Closed-walk bounds for the Γ-matrix Kitaev model on a four-coordinated hexagonal net, K = (3, 2, 1)

Spins 3/2, each with five anticommuting Hermitian matrices Γ that square to 1, sit on an infinite four-coordinated hexagonal net. Its 3D cell has twelve sites (A1 to A12), and A9(0,0,1) is A9 shifted by (0,0,1) cells. Each cell's 24 bonds form three symmetry classes:
class 1, K₁ = 3: A1–A9(0,0,1), A2–A10, A3–A6, A4–A5, A7–A12, A8–A11 (making dimers)
class 2, K₂ = 2: A1–A2, A1–A11(0,0,1), A2–A3, A3–A4, A4–A12, A5–A6, A5–A7, A6–A10, A7–A8, A8–A9, A9–A10(0,0,−1), A11–A12 (making chains)
class 3, K₃ = 1: A1–A5(0,−1,0), A2–A7(1,0,0), A3–A8(1,1,0), A4–A9(0,1,0), A6–A11(1,1,1), A10–A12(1,0,1) (making dimers)
A site uses a different Γ for each of its bonds in H = Σ K ΓᵢΓⱼ. Bound the ground-state energy per site, e, without assuming a flux sector.

Bounds are rounded outwards (lower ones down, upper ones up), and any percentage after “over” down. Gaps come from the printed bounds.

Kitaev's mapping turns H into free Majorana fermions with conserved bond signs uᵢⱼ = −uⱼᵢ = ±1. For the best signs, e = −⟨|ε|⟩/2, averaged over the eigenvalues ε of Mᵢⱼ = iKuᵢⱼ. Row sums show |ε| ≤ 8. The moments μₙ = ⟨εⁿ⟩ count closed walks, and odd loops cancel against their reverses. Let w₁, w₂, w₃, w₄ be the mean product of iu around these loops, from −1 (π flux) to 1:
w₁: A7–A8–A11–A12, six squares a cell
w₂: A3–A4–A12–A7–A5–A6, six hexagons a cell
w₃: A2–A3–A4–A12–A7–A5–A6–A10, six octagons a cell
w₄: A1–A2–A7(1,0,0)–A12(1,0,0)–A10(0,0,−1)–A9–A4(0,−1,0)–A5(0,−1,0), six octagons a cell
With ΣK² = 18 at A1,
  μ₂ = 18
  μ₄ = 534 + 144w₁
  μ₆ = 18564 + 9936w₁ + 864w₂
  μ₈ = 704358 + 547488w₁ + 95616w₂ + 4608w₃ + 288w₄

Cauchy–Schwarz gives e ≥ −√μ₂/2 ≥ −2.1214. An even polynomial that touches t = |ε| from above at 3 and 5 uses more:
  17775 + 3811t² − 83t⁴ + t⁶ − 15360t = (t − 3)²(t − 5)²(79 + 16t + t²) ≥ 0.
Averaging gives 15360⟨|ε|⟩ ≤ 60615 − 2016w₁ + 864w₂, which is at most 63495, at w₁ = −1 and w₂ = 1. So e ≥ −4233/2048 > −2.0669.

For a trial sector, take u = 1 along each bond as listed, but −1 on A1–A9(0,0,1), A6–A11(1,1,1) and A10–A12(1,0,1), repeated in every cell. Then w₁ = −1, w₂ = 1, w₃ = −1 and w₄ = −1, and this sector has μ₄ = 390 and μ₆ = 9492. Hölder's inequality gives e ≤ −√(μ₂³/μ₄)/2 ≤ −1.9335, and polynomials under |ε| of degree 8, 12 and 32 give −2.0471, −2.0613 and −2.0633. An uncertified band sum is −2.0633.

Any even polynomial above |ε| on [0, 8] bounds e from below once every loop is given its worst flux. A linear program picks one of each degree, and Sturm's theorem checks it. The last two columns describe the uncertified optimum, and like the gap they use the loop relations.
degree | loop types | e ≥ | with loop relations | relative gap to −2.0633 | touches at t | w₁, w₂, w₃, w₄
2 | 0 | −2.1214 | −2.1214 | 2.8% | 4.2 | –
4 | 1 | −2.0945 | −2.0945 | 1.5% | 4.1, 8.0 | −1
6 | 2 | −2.0660 | −2.0660 | 0.13% | 3.3, 5.2 | −1, 1
8 | 4 | −2.0650 | −2.0650 | 0.082% | 3.2, 5.1, 8.0 | −1, 1, −1, −1
10 | 17 | −2.0643 | −2.0636 | 0.015% | 3.0, 4.5, 5.5 | −1, 1, −1, −1
12 | 85 | −2.0643 | −2.0635 | 0.0097% | 2.9, 4.4, 5.4, 8.0 | −1, 1, −1, −1
14 | 386 | −2.0643 | −2.0634 | 0.0048% | 2.9, 3.9, 4.9, 5.0, 5.6 | −1, 1, −1, −1
The 10818 loop relations at degree 14 are among the linear inequalities that follow when two loops' signs fix that of a third.

The best lower bound is the table's entry for degree 14 with loop relations, from a separate polynomial that isn't printed. So −2.0634 ≤ e ≤ −2.0633. At degree 14 with the loop relations, w₁ ≥ −0.99 would force e ≥ −2.0621, so over 99% of those squares have π flux; and w₂ ≤ 0.99 would force e ≥ −2.0626, so over 99% of those hexagons have zero flux; and w₃ ≥ −0.99 would force e ≥ −2.0629, so over 99% of those octagons have π flux. Only w₁, w₂ and w₃ were tested in this way.